An electron in an island with two mirror planes and 8 facets

In nm, the crystal is cut out by z ≥ 0, z ≤ 3, x + y ≤ 5 and y + 2z ≤ 7, with their images under sign changes of x and y. Bound the lowest eigenvalue λ of the continuum −∇² with hard walls, and the confinement energy 38.1λ/m meV for an effective mass of m = 0.1 electron masses.

Bounds are rounded outwards (lower ones down, upper ones up). Gaps, percentages and energies in meV come from the printed bounds.

facet | copies | corners | area | distance from (0, 0, 3/2) | copies×area/distance
z = 0 | 1 | (0, −5, 0), (5, 0, 0), (0, 5, 0), (−5, 0, 0) | 50 | 3/2 | 100/3
z = 3 | 1 | (−4, −1, 3), (4, −1, 3), (5, 0, 3), (4, 1, 3), (−4, 1, 3), (−5, 0, 3) | 18 | 3/2 | 12
x + y = 5 | 4 | (5, 0, 0), (0, 5, 0), (0, 5, 1), (4, 1, 3), (5, 0, 3) | 11√2 | 5√2/2 | 88/5
y + 2z = 7 | 2 | (−4, 1, 3), (4, 1, 3), (0, 5, 1) | 8√5 | 4√5/5 | 20

The volume is 25 + 9 + 220/3 + 64/3 = 386/3, and a ball of that volume has a lower level (Faber–Krahn), so λ ≥ 1.006. A trial state that is constant on scaled copies of the surface gives λ ≤ π²Σ(area/distance)/(3×volume) ≈ π²×82.933/(3×128.67), at most 2.121.

The section at height z has the area S = 50 for 0 ≤ z ≤ 1 and 42 + 16z − 8z² for 1 ≤ z ≤ 3. By Faber–Krahn in the plane it costs at least V = (2.4048255…)²π/S, so the lowest level of −f″ + Vf is a lower bound. With each slab's least V, integrate −f″ + Vf = 1.48f downwards from f(3) = 0:

down to z | largest S | V ≥ | −f′/f
2.8 | 24.08 | 0.754 | 4.95
2.6 | 29.52 | 0.615 | 2.39
2.4 | 34.32 | 0.529 | 1.48
2.2 | 38.48 | 0.472 | 0.980
2 | 42.00 | 0.432 | 0.640
1.8 | 44.88 | 0.404 | 0.374
1.6 | 47.12 | 0.385 | 0.141
1.4 | 48.72 | 0.372 | −0.082
1.2 | 49.68 | 0.365 | −0.314
1 | 50.00 | 0.363 | −0.577
0.8 | 50.00 | 0.363 | −0.911
0.6 | 50.00 | 0.363 | −1.40
0.4 | 50.00 | 0.363 | −2.26
0.2 | 50.00 | 0.363 | −4.61
0 | 50.00 | 0.363 | −75

With no node, λ ≥ 1.48. Among states even under x → −x and y → −y, Liu's Crouzeix–Raviart bound (9788 faces) puts the first two levels above 1.46 and 2.38. Given the second, Lehmann–Goerisch turns each Ritz upper bound into a lower one, here with polynomials on 72 tetrahedra:

degree | functions | lower | upper | gap/upper | time
2 | 82 | 1.591 | 1.669 | 4.7% | 10 ms
3 | 291 | 1.6409 | 1.6456 | 0.29% | 30 ms
4 | 708 | 1.64373 | 1.64434 | 0.037% | 70 ms
6 | 2454 | 1.644108 | 1.644209 | 0.0061% | 0.5 s

With 1.644108 ≤ λ ≤ 1.644209, the energy is 626.405 to 626.444 meV, of which Faber–Krahn proves 61% and the slices 90%. The lowest level that is odd under x → −x lies in [2.1674, 2.1687], by the same method, so it is 199.33 to 199.87 meV higher. The lowest level that is odd under y → −y lies in [2.5969, 2.5982], by the same method, so it is 362.97 to 363.51 meV higher.